Josephson array at offset charge 1/2 on the chain with third neighbours: moment bootstrap

On the infinite chain with third neighbours (short bonds join i to i + 1, and long bonds i to i + 3), each site has a phase θ and an integer charge n = −i∂/∂θ. A site has 2 short bonds and 2 long bonds. With ν = n − 1/2 and θ_ij = θ_i − θ_j,
H = ½ Σ ν_i² − (1/3) Σ_short cos θ_ij − (1/6) Σ_long cos θ_ij.
Bound the ground-state energy per site, e.

Bounds and proved ranges are rounded outwards (lower ends down, upper ends up). Gaps come from the rounded bounds.

A first lower bound is an uncertainty relation. Let C + iS = (1/3) Σ_short exp i(θ − θ_j) + (1/6) Σ_long exp i(θ − θ_j) around a site, so that C² + S² ≤ 1. For A = ν − i(0.6)S, A†A ≥ 0 reads ν² ≥ 0.6C − 0.36S². A site's energy is at least ½ν² − ½C ≥ 0.18C² − 0.2C − 0.18, so e ≥ −53/225. Using instead ν² ≥ 1/4 and C ≤ 1 gives −3/8.

Trial states give the upper bounds −0.0653 from a mean-field product with ⟨n⟩ = 0.50 and |⟨exp iθ⟩| = 0.70; −0.0751 from a product of clusters of 4 sites; −0.0797, −0.0834, −0.0846 and −0.0848 from matrix-product states of bond dimension 2, 4, 8 and 12.

The bootstrap works with the moments of a large periodic lattice's ground state, which stays a ground state when averaged over the space group, complex conjugation, the global phase and (θ, ν) → (−θ, −ν). Let 1 be a neighbour of site 0 across a short bond and 2 be a neighbour across a long bond, with a prime for another such neighbour, and average over the choices. Products are Weyl-ordered. Then
e = ½⟨ν²⟩ − (1/3)⟨cos(θ₀ − θ₁)⟩ − (1/6)⟨cos(θ₀ − θ₂)⟩.
Minimizing this under constraints that the ground state obeys gives a lower bound. For any operators O, the matrix ⟨O†O′⟩ is positive (positivity), and ⟨[H, O]⟩ = 0 (stationarity). As no O can lower the energy, the matrix G(O, O′) = ½⟨O†[H, O′] + O′†[H, O]⟩ is positive too (stability). For example,
⟨[H, ν₀ exp i(θ₀ − θ₁)]⟩ = −1/6 − (1/6)⟨cos(θ₁ − θ₁′)⟩ − (1/6)⟨cos(θ₁ − θ₂)⟩ − ⟨ν₀ν₁ cos(θ₀ − θ₁)⟩ + ⟨ν₀² cos(θ₀ − θ₁)⟩ + (1/6)⟨cos(2θ₀ − 2θ₁)⟩ + (1/6)⟨cos(2θ₀ − θ₁ − θ₁′)⟩ + (1/6)⟨cos(2θ₀ − θ₁ − θ₂)⟩ = 0
⟨[H, ν₀ exp i(θ₀ − θ₂)]⟩ = −1/12 − (1/3)⟨cos(θ₁ − θ₂)⟩ − (1/12)⟨cos(θ₂ − θ₂′)⟩ − ⟨ν₀ν₂ cos(θ₀ − θ₂)⟩ + ⟨ν₀² cos(θ₀ − θ₂)⟩ + (1/12)⟨cos(2θ₀ − 2θ₂)⟩ + (1/3)⟨cos(2θ₀ − θ₁ − θ₂)⟩ + (1/12)⟨cos(2θ₀ − θ₂ − θ₂′)⟩ = 0
G(ν, ν) = (1/3)⟨cos(θ₀ − θ₁)⟩ + (1/6)⟨cos(θ₀ − θ₂)⟩
G(exp(iθ), exp(iθ)) = 1/2
G(ν exp(iθ), ν exp(iθ)) = 1/8 + (3/2)⟨ν²⟩ + (1/3)⟨cos(θ₀ − θ₁)⟩ + (1/6)⟨cos(θ₀ − θ₂)⟩
G(exp(iθ), ν exp(iθ)) = 1/4 + ⟨ν²⟩

The first rung is positivity for the operators 1, ν₀, and ν_j and exp ±iθ_0j for the 4 neighbours j of site 0. Later rungs add stationarity and stability, which grow with the moments in use, and these groups of operators (not counting any that the first rung has):
phases (29 operators): exp iθ within five steps
far (30 operators): ν and exp iθ_ij on bonds with an end within one step
two-step (24 operators): exp iθ_ik for two-step paths ijk that contain site 0
doubles (44 operators): exp 2iθ_ij on bonds at site 0, and exp ±i(θ_ji + θ_jk) for paths ijk that contain site 0
kicks (26 operators): exp iθ_i times 1, ν_i, ν_j or exp iθ_ij on the same bonds
currents (16 operators): ν_i exp ±iθ_ij there
integers: ⟨O†N(N − 1)O′⟩ is positive for phase factors O, as N = n₀ or n₀ + n_j is a whole number
Each dual certificate is checked in interval arithmetic. Its residual is controlled by a priori bounds from ⟨ν²⟩ ≤ 1.3, which holds because e is at most the energy of n = 0.

Each row keeps the earlier constraints. Where there was a choice, the first column shows the gap that each candidate would leave, and the best was taken. Gaps to −0.0848 are relative to the best trial state's gain over the state n = 0, which is 1/8 + 0.0848 = 0.2098.
gap if added | added | moments | largest matrix | e ≥ | gap | seconds (other candidates excluded)
– | first rung | 17 | 14 | −0.1891 | 50% | 0.02
phases 50%, far 45%, two-step 38%, doubles 31%, kicks 26%, currents 26%, integers 48%, stationarity 50%, stability 50% | kicks | 63 | 26 | −0.1392 | 26% | 0.02
phases 22%, far 25%, two-step 25%, doubles 26%, currents 26%, integers 24%, stationarity 25%, stability 25% | phases | 135 | 50 | −0.1315 | 22% | 0.04
far 22%, two-step 22%, doubles 22%, currents 22%, integers 19%, stationarity 22%, stability 22% | integers | 199 | 50 | −0.1238 | 19% | 0.1
far 19%, two-step 19%, doubles 19%, currents 12%, stationarity 16%, stability 16% | currents | 203 | 50 | −0.1096 | 12% | 0.1
far 11%, two-step 11%, doubles 11%, stationarity 12%, stability 12% | two-step | 444 | 54 | −0.1074 | 11% | 0.3
far 10%, doubles 10%, stationarity 11%, stability 11% | doubles | 699 | 98 | −0.1059 | 10% | 0.6
far 9.7%, stationarity 9.6%, stability 9.6% | stability | 1185 | 98 | −0.1049 | 9.6% | 3
far 9.1%, stationarity 9.4% | far | 1405 | 128 | −0.1039 | 9.1% | 6
– | stationarity | 1405 | 128 | −0.1036 | 9.0% | 5
The last rung has 142 stationarity equations. Its gap is 14% without integers, 12% without currents, 10% without two-step, 9.9% without doubles, 9.4% without far, 9.3% without kicks, 9.3% without phases, 9.2% without stability and 9.1% without stationarity.

Some optimal moments of the first and last rungs follow. They are uncertified, and quantities at an optimum use their unrounded values. Extremizing a moment on the last rung, with the energy held below the best trial state's, proves a range for it. A dash marks a first-rung moment that isn't in e, or a range that wasn't calculated.
moment | first rung | last rung | proved range
⟨ν²⟩ | 0.19 | 0.34 | 0.30 to 0.42
⟨cos(θ₀ − θ₁)⟩ | 0.58 | 0.56 | 0.47 to 0.61
⟨cos(θ₀ − θ₂)⟩ | 0.56 | 0.52 | 0.38 to 0.59
⟨ν₀ν₁⟩ | – | −0.080 | –
⟨cos(2θ₀ − 2θ₁)⟩ | – | 0.095 | –
At the last optimum, G(exp(iθ), ν exp(iθ))² ≤ G(exp(iθ), exp(iθ)) G(ν exp(iθ), ν exp(iθ)) reads 0.594² ≤ 0.500 × 0.916. In all, −0.1036 ≤ e ≤ −0.0848. Fitted to the last rung's moments, the operator A ≈ ν₀ − 0.35i Σ_short sin θ_0j − 0.26i Σ_long sin θ_0j + 0.059i Σ_short sin 2θ_0j + 0.058i Σ_long sin 2θ_0j has ⟨A†A⟩ = 0.029 before rounding, against 0.34 for its first term alone, so its square is a nearly tight constraint.

With kicks, phases, integers, currents and two-step added, at other Josephson couplings:
factor | e ≥ | trial state's e | ⟨ν²⟩
1/4 | 0.0787 | 0.0848 | 0.249 to 0.291
1/2 | 0.023 | 0.036 | 0.25 to 0.36
2 | −0.417 | −0.373 | 0.32 to 0.79
4 | −1.140 | −1.106 | 0.55 to 1.06